Three protons and four neutrons in the 0f7/2 shell with a Gaussian force: bounds on the lowest I = 9/2, T = 1/2 level

Three protons and four neutrons occupy one j = 7/2 orbit, a finite basis of 16 states, as in the simplest model of ⁴⁷V on a ⁴⁰Ca core. In MeV,
H = −2 n₀ − 1.36 n₁ − 1.25 n₂ − 1.3 n₃ − 0.66 n₄ − 1.33 n₅ − 0.38 n₆ − 2.65 n₇,
where n_J counts the pairs of angular momentum J = 0, …, 7 (isospin 1 for even J, 0 for odd). The pair energies come, scaled and rounded, from an attraction ∝ exp(−r²/μ²) that acts only in even partial waves, with μ = 1.5 in units of the oscillator length. Bound E, the lowest of the 20 levels with total spin I = 9/2 and isospin T = 1/2.

Bounds are rounded outwards (lower ones down, upper ones up), and the certificate's collected terms down. Gaps and percentages come from the printed numbers.

⟨H⟩ depends only on the mean n_J ≥ 0, so minimizing it under any conditions that every state obeys bounds E from below. There are 7·6/2 = 21 pairs, so E ≥ 21·(−2.65) = −55.65. Written as a sum over pairs, T² fixes Y = n₀ + n₂ + n₄ + n₆ at T(T + 1)/2 + 3·7·5/8 = 27/2. Likewise I² fixes X = 2 n₁ + 6 n₂ + 12 n₃ + 20 n₄ + 30 n₅ + 42 n₆ + 56 n₇ at I(I + 1) + 7·5·j(j + 1) = 99/4 + 2205/4 = 576. These sum rules give −40.86, at n₀ = 137/14, n₆ = 26/7 and n₇ = 15/2.

The square of the rank-k multipole operator (k = 2, …, 7) can't be negative. Recoupled into pairs, it is G_k = 7 + 2 Σ R_k(J) n_J ≥ 0, with R_k(J) = −8(−1)^J{7/2 7/2 J; 7/2 7/2 k} (a 6j symbol). The isovector one (k ≥ 1) is G′_k = 21 + 2 (Σ_(J even) − 3 Σ_(J odd)) R_k(J) n_J ≥ 0. The SO(5) quasi-spin Casimir gives n₀ = [(7 − v)(15 − v)/4 + t(t + 1) − 3/4]/8 at seniority v and reduced isospin t. State counting allows (v, t) = (3, 3/2), (3, 1/2), (5, 3/2), (5, 1/2) and (7, 1/2), with n₀ = 15/8, 3/2, 1, 5/8 and 0, so n₀ ≤ 15/8.

Of these 14 inequalities the minimum violates seven. Each step imposes the violated one that raises the bound most. Only the closest runners-up are named, and bounds come from the unrounded minima.
1. G₇ = 7 − (12870 n₀ − 10010 n₁ + 6006 n₂ − 2730 n₃ + 910 n₄ − 210 n₅ + 30 n₆ − 2 n₇)/6435 is −12.6 there. Imposing G₇ ≥ 0 gives E ≥ −32.55, at n₁ ≈ 0.294, n₂ ≈ 7.01, n₄ ≈ 6.49 and n₇ ≈ 7.21. In its place, G′₁ (which was −31) would give −33.22, n₀ ≤ 15/8 would give −36.08 and G₃ (which was −13) would give −37.75.
2. G′₁ = 21 − (126 n₀ − 354 n₁ + 102 n₂ − 234 n₃ + 46 n₄ − 18 n₅ − 42 n₆ + 294 n₇)/63 is −27.1 there. Imposing G′₁ ≥ 0 gives E ≥ −31.19, at n₀ ≈ 5.00, n₁ ≈ 2.27, n₄ ≈ 3.57, n₆ ≈ 4.93 and n₇ ≈ 5.23. In its place, G₆ (which was −2.2) would give −32.49.
3. G₃ = 7 − (462 n₀ + 286 n₁ + 22 n₂ − 186 n₃ − 202 n₄ + 6 n₅ + 238 n₆ − 98 n₇)/231 is −5.5 there. Imposing G₃ ≥ 0 gives E ≥ −30.03, at n₀ ≈ 4.32, n₁ ≈ 1.13, n₃ ≈ 1.39, n₄ ≈ 4.87, n₆ ≈ 4.31 and n₇ ≈ 4.97. In its place, n₀ ≤ 15/8 would give −30.19.
4. Imposing n₀ ≤ 15/8 gives E ≥ −29.52, at n₀ = 15/8, n₁ = 25/32, n₂ ≈ 5.51, n₃ ≈ 1.82, n₄ ≈ 0.525, n₆ ≈ 5.59 and n₇ ≈ 4.89. In its place, G₅ (which was −7.0) would give −29.78.
Now all 14 hold. For a certificate, subtract the conditions with rounded multipliers, collect terms, and give all 21 pairs the lowest coefficient:
H ≥ H − 0.02043 G₇ − 0.2255 G′₁ − 0.1822 G₃ − 0.211 (15/8 − n₀) − 1.529 (Y − 27/2) − 0.01405 (X − 576)
≥ 22.1847 − 2.4618 n₀ − 2.4614 n₁ − 2.4618 n₂ − 2.4616 n₃ − 2.4618 n₄ − 1.8119 n₅ − 2.4617 n₆ − 2.4618 n₇
≥ 22.1847 − 21·2.4618 ≥ −29.52.
Leaving out one group at a time, the linear program falls to −32.49 without the G′_k, to −30.19 without the odd-rank G_k and to −29.78 without seniority, and can spare the even-rank G_k.

Trial states in this sector bound E from above. One of greatest G₂, with n_J ≈ 0.85, 1.05, 4.53, 1.42, 3.02, 1.03, 5.10, 4.01, gives E ≤ −26.54. The best I = 9/2, T = 1/2 vector in 212 determinants (50 ms), with n_J ≈ 1.08, 0.93, 4.11, 1.42, 3.45, 1.11, 4.85, 4.04, gives E ≤ −26.71. The best vector's excess of 2.81 MeV over −29.52 comes from the certificate's terms (multiplier times value in the unrounded state), led by 0.2255·4.86 for G′₁ (39%), 0.1822·4.14 for G₃ (27%), 0.6499·1.11 for n₅ (26%) and 0.211·0.793 for (15/8 − n₀) (6%).

For O of the form a†a†a† (T1) or a†a†a (T2), the three-body terms of O†O + OO† ≥ 0 cancel, which leaves 37 matrix conditions on the n_J, of size ≤ 8. Step 4 violates 22, above all T2 at rank 1/2 and isospin 1/2. That one implies −74 n₀ − 13 n₁ − 5 n₂ + 36 n₃ + 131 n₄ + 40 n₅ − 76 n₆ + 42 n₇ ≥ 0, where step 4 has −262, and this cut alone gives −29.45. With all 37, a minimum (uncertified) has n_J ≈ 1.88, 0.95, 4.01, 1.32, 2.47, 0.93, 5.15, 4.30.
conditions | E ≥ | gap | time
sum rules | −40.86 | 415% | <1 ms
linear program | −29.52 | 82% | 2 ms
+ T1 | −28.90 | 64% | 30 ms
+ T2 | −27.99 | 38% | 70 ms
Gaps to the upper bound are shares of the 3.41 MeV of binding below −23.30, the mean energy of all T = 1/2 states. So −27.99 ≤ E ≤ −26.71 MeV, with the lower bound from the T2 row, whose own certificate isn't printed.

Adding ⟨H⟩ ≤ −26.71 and extremizing each n_J encloses its mean in the true lowest state.
J | linear program | + T1, T2
0 | 0.00 to 1.88 | 0.07 to 1.88
1 | 0.00 to 2.55 | 0.33 to 1.86
2 | 1.66 to 8.02 | 2.07 to 6.50
3 | 0.00 to 3.59 | 0.17 to 2.72
4 | 0.00 to 8.40 | 1.73 to 5.82
5 | 0.00 to 3.80 | 0.36 to 2.52
6 | 2.32 to 7.00 | 3.79 to 5.73
7 | 3.18 to 5.21 | 3.51 to 4.35